First hole band in a continuum model of twisted bilayer MoSe₂ at 4.5°, with a 40 meV bias

Take a moiré period of 4.2 nm and a mass of 0.6 mₑ, rounded so that a wave p = (h, j), in reciprocal vectors 60° apart, costs 189|p|² = 189(h² + hj + j²) meV. Summing over g = (1, 0), (−1, 1), (0, −1), and with illustrative couplings, one valley's holes see −22 Σ cos(g·r + 90°) + 20 in layer 1 and −22 Σ cos(g·r − 90°) − 20 in layer 2. Tunnelling out of layer 2 multiplies by −6 Σ exp(iq·r), over q = (−1/3, −1/3), (2/3, −1/3), (−1/3, 2/3). Bloch vector k has p = k + G + K in layer 1 and k + G − K in layer 2, with K = (1/3, 1/3). G is any reciprocal vector. With bands E₁(k) ≤ E₂(k) ≤ …, bound the first one's width W and the gap Δ = min E₂ − max E₁, and test whether the band is topological.

Bounds not marked as approximate are rounded outwards (lower ones down, upper ones up), scaled squared distances up and margins down. Percentages and bounds on W and Δ come from the printed numbers.

The potential is at least −77.2 and the tunnelling at most 18 in norm, so H ≥ 189|p|² − 95.2. Using that on the waves beyond a cutoff, in the Schur complement, gives a lower matrix to set against Ritz's. At Γ and ±K, combine each wave with its turns by 120°, which takes (1, 0) to (−1, 1), and by 240°, weighted by 1, ωᵐ and ω²ᵐ, with ω = exp(2πi/3). H conserves this rotation index m, and the waves with |p|² ≤ 1/3 give these small matrices:

k | m | layer: diagonal entry | size of coupling | lowest level ≤ | with more waves
Γ | 0 | 1: 63 + 20 − 22 cos 90° = 83; 2: 63 − 20 − 22 cos 90° = 43 | 12 | 39.7 | [38.9, 39.0]
Γ | 1 | 1: 63 + 20 − 22 cos 210° ≈ 102.05; 2: 63 − 20 − 22 cos 210° ≈ 62.05 | 6 | 61.2 | [57.9, 58.0]
Γ | 2 | 1: 63 + 20 − 22 cos 330° ≈ 63.95; 2: 63 − 20 − 22 cos 330° ≈ 23.95 | 6 | 23.1 | [20.8, 20.9]
K | 0 | 1: 63 + 20 − 22 cos 90° = 83; 2: −20 | 6√3 | −21.0 | [−24.8, −24.7]
K | 1 | 1: 63 + 20 − 22 cos 330° ≈ 63.95 | – | 64.0 | [60.9, 61.0]
K | 2 | 1: 63 + 20 − 22 cos 210° ≈ 102.05 | – | 102.1 | [98.0, 98.1]
−K | 0 | 1: 20; 2: 63 − 20 − 22 cos 90° = 43 | 6√3 | 16.0 | [12.6, 12.7]
−K | 1 | 2: 63 − 20 − 22 cos 330° ≈ 23.95 | – | 24.0 | [21.2, 21.3]
−K | 2 | 2: 63 − 20 − 22 cos 210° ≈ 62.05 | – | 62.1 | [58.7, 58.8]

In the whole zone |k| ≤ 1/√3, and one lower matrix serves for all levels below 62 if the omitted waves lie higher:

waves | omitted waves at least | upper − lower for E₁ and E₂ at the corners
24 | 189(√(13/3) − 1/√3)² − 95.2 ≈ 333 | up to about 0.33
42 | 189(√(19/3) − 1/√3)² − 95.2 ≈ 616 | up to about 0.0024

The rotations and a mirror with complex conjugation leave 1/6 of the zone, a triangle with corners Γ = (0, 0), K′ = (2/3, −1/3) and K = (1/3, 1/3) (K′ is equivalent to −K). Cut it into cells, and let μ ≤ E₁ be the lower matrix's least eigenvalue. For any point c, μ − 189|k − c|² is concave in k, so its least value at the corners bounds the whole cell. With rounded entries, four triangles give E₁ ≥ −25.7:

corners | μ there | c | 189 × squared distance to c | least difference
Γ, (1/3, −1/6), (1/6, 1/6) | 20.8, 10.8, −10.1 | (1/6, 1/6) | 15.8, 15.8, 0 | −10.1
(1/6, 1/6), (1/3, −1/6), K | −10.1, 10.8, −24.8 | (0.33, 0.27) | 10.3, 35.8, 0.9 | −25.7
(1/3, −1/6), (1/2, 0), K | 10.8, −10.2, −24.8 | (0.33, 0.27) | 35.8, 10.6, 0.9 | −25.7
(1/3, −1/6), K′, (1/2, 0) | 10.8, 12.6, −10.2 | (1/2, 0) | 15.8, 15.8, 0 | −10.2

From above, freeze each cell's lowest state at its centre. Its energy is convex in k, so the corners prove E₁ ≤ 30.0:

corners | frozen state's energy there
Γ, (1/3, −1/6), (1/6, 1/6) | 30.0, 16.3, −6.2
(1/6, 1/6), (1/3, −1/6), K | −9.8, 20.1, −23.7
(1/3, −1/6), (1/2, 0), K | 19.9, −10.0, −23.6
(1/3, −1/6), K′, (1/2, 0) | 15.7, 26.1, −5.0

E₂ is bounded from below like E₁, after adding to the lower matrix a large multiple of the projector on the centre's lowest state, which has rank one. Conversely, E₁ ≤ −24.7953 at K, E₁ ≥ 20.8067 at Γ and E₂ ≤ 18.8408 at (39/64, −7/32), found by the bisection below, so Δ ≤ −1.9659 and W ≥ 45.6020. The slack is the distance to that, as a share of it. Now bisect the worst cell repeatedly, each half keeping its parent's bound if that is better. Here the corner values and distances aren't rounded.

triangles, at most | min E₁ ≥ | max E₁ ≤ | min E₂ ≥ | W ≤ | slack | time
4 | −25.6 | 30.0 | 15.6 | 55.6 | 22% | 83 ms
16 | −24.80 | 20.92 | 18.32 | 45.72 | 0.26% | 0.4 s
64 | −24.7963 | 20.8070 | 18.8242 | 45.6033 | 0.0029% | 1.2 s

So 45.6020 ≤ W ≤ 45.6033 and −1.9828 ≤ Δ ≤ −1.9659 meV. The bands overlap in energy, so these bounds don't show that band 1 is separate, or decide its Chern number.

As the bias (half of which is added to layer 1, and half taken from the last layer) varies from its 40 meV, these are the lowest state's m and the least margin by which it lies below the next:

bias | Γ | K | −K
0 | 2, by 9.6 | 0, by 46 | 0, by 46
5 | 2, by 10 | 0, by 51 | 0, by 41
15 | 2, by 15 | 0, by 61 | 0, by 31
40 | 2, by 18 | 0, by 85 | 0, by 8.5
80 | 2, by 19 | 0, by 125 | 1, by 15

So bands 1 and 2 touch at −K between 40 and 80.